Free energy of a spin-1/2 Heisenberg cluster on a 2×4 square grid

Quantum spins a, b, c, d, e, f, g, h of size 1/2 have H = ΣJ S·S′ = a·b + c·d + e·f + g·h − (a·e + b·c + b·f + c·g + d·h + f·g). With ħ and Boltzmann's constant 1, bound F = −T ln Z at T = 1/2.

Bounds are rounded outwards (lower ones down, upper ones up), and the gaps between them come from the printed numbers.

There are 2⁸ = 256 states. With X = S(S + 1) = 3/4, the means mₙ of Hⁿ over them are m₁ = 0, m₂ = ΣJ²XX′/3 = (4×(3/4)² + 6×(3/4)²)/3 = 15/8 and, with no triangles, m₃ = −ΣJ³XX′/6 = −(4×(3/4)² − 6×(3/4)²)/6 = 3/16. Exact integer traces give the next ones as 309/32, 45/16, 19287/256, 20853/512.

Adding angular momenta, a·b ≥ −3/4, −a·e ≥ −1/4, −c·(b + g) ≥ −1/2, −f·(b + g) ≥ −1/2, c·d ≥ −3/4, −d·h ≥ −1/4, e·f ≥ −3/4 and g·h ≥ −3/4, so H ≥ −9/2. Likewise a·b ≤ 1/4, −a·e ≤ 3/4, −c·(b + g) ≤ 1, −f·(b + g) ≤ 1, c·d ≤ 1/4, −d·h ≤ 3/4, e·f ≤ 1/4 and g·h ≤ 1/4, so H ≤ 9/2.

Z/256 is the mean over the spectrum of φ(x) = exp(−2x), whose derivatives alternate in sign. A Gauss, Radau or Lobatto rule replaces the spectrum by a few weighted nodes with the same first K moments. It fixes none, one or both of those two ends as nodes, and the others are the roots of an orthogonal polynomial. By Hermite's remainder it overestimates Z if it has a node at −9/2, and otherwise underestimates it.
K = 2: Radau gives (5/59) φ(−9/2) + (54/59) φ(5/12) ≈ 686.7 + 0.4, so F ≥ −6.039.
   Radau gives (54/59) φ(−5/12) + (5/59) φ(9/2) ≈ 2.106 + 1×10⁻⁵, so F ≤ −3.144.
K = 3: Lobatto gives (239/5280) φ(−9/2) + 0.9074 φ(−1/98) + (251/5304) φ(9/2) ≈ 366.8 + 0.9 + 6×10⁻⁶, so F ≥ −5.727.
   Gauss, from the roots of 40x² − 4x − 75, gives 0.5182 φ((1 − √751)/20) + 0.4818 φ((1 + √751)/20) ≈ 7.265 + 0.028, so F ≤ −3.766.
K = 4: Radau, from the roots of 251x² − 221x − 389, gives 0.014350 φ(−9/2) + 0.63268 φ(−0.8802) + 0.35297 φ(1.761) ≈ 116.3 + 3.7 + 0.01, so F ≥ −5.167.
   Radau, from the roots of 478x² + 344x − 733, gives 0.38202 φ(−1.6494) + 0.6024 φ(0.9297) + 0.01556 φ(9/2) ≈ 10.345 + 0.094 + 2×10⁻⁶, so F ≤ −3.945.
K = 5: Lobatto, from the roots of 59188x² − 2662x − 91225, gives 0.0082173 φ(−9/2) + 0.50254 φ(−1.2192) + 0.4796 φ(1.264) + 0.009636 φ(9/2) ≈ 66.59 + 5.76 + 0.04 + 1×10⁻⁶, so F ≥ −4.914.
   Gauss, from the roots of 5224x³ − 1276x² − 26776x + 1413, gives 0.19809 φ(−2.1724) + 0.6340 φ(0.05267) + 0.1679 φ(2.364) ≈ 15.27 + 0.57 + 0.001, so F ≤ −4.153.
K = 6: Radau, from the roots of x³ − 1.310x² − 4.187x + 1.922, gives 0.0035772 φ(−9/2) + 0.30325 φ(−1.7372) + 0.57939 φ(0.4214) + 0.11378 φ(2.626) ≈ 28.99 + 9.79 + 0.25 + 0.0006, so F ≥ −4.605.
   Radau, from the roots of x³ + 0.92030x² − 4.2875x − 1.5153, gives 0.13355 φ(−2.4287) + 0.58935 φ(−0.3379) + 0.27263 φ(1.846) + 0.0044713 φ(9/2) ≈ 17.19 + 1.16 + 0.01 + 6×10⁻⁷, so F ≤ −4.227.

Twenty traces took 0.04 s. Gaps are relative to −T ln 256 − F, which is 1.56 at the last row's midpoint, and some odd K are skipped.
K | F ≥ | F ≤ | gap
6 | −4.605 | −4.227 | 24%
7 | −4.479 | −4.289 | 12%
8 | −4.382 | −4.310 | 4.6%
9 | −4.353 | −4.323 | 1.9%
10 | −4.3356 | −4.3269 | 0.56%
12 | −4.32989 | −4.32916 | 0.047%
14 | −4.329433 | −4.329384 | 0.0031%
16 | −4.3294016 | −4.3293993 | 0.00015%
17 | −4.32940053 | −4.32940000 | 3.4×10⁻⁵%
For the lower bound at K = 6, the floor −3.64 from a certified diagonalization gives −4.428.

The susceptibility has χT = tr M²e^(−H/T)/Z, with M = ΣSᶻ. The same rules bound that trace, on the spectrum weighted by M², and it is divided by the opposite bound on Z. The mean of M² over all states is ΣX/3 = 2, that of M²H is (2/9)ΣJXX′ = −1/4, and higher powers of H give 21/8, −11/32, 299/32, −11/64. With K = 12:
T | F ≥ | F ≤ | χT ≥ | χT ≤
2 | −11.548 | −11.547 | 1.978 | 1.979
1 | −6.421 | −6.420 | 1.702 | 1.703
1/2 | −4.330 | −4.329 | 0.961 | 0.964
1/4 | −3.80 | −3.72 | 0.20 | 0.35
1/8 | −4.06 | −3.55 | 0.0006 | 8.96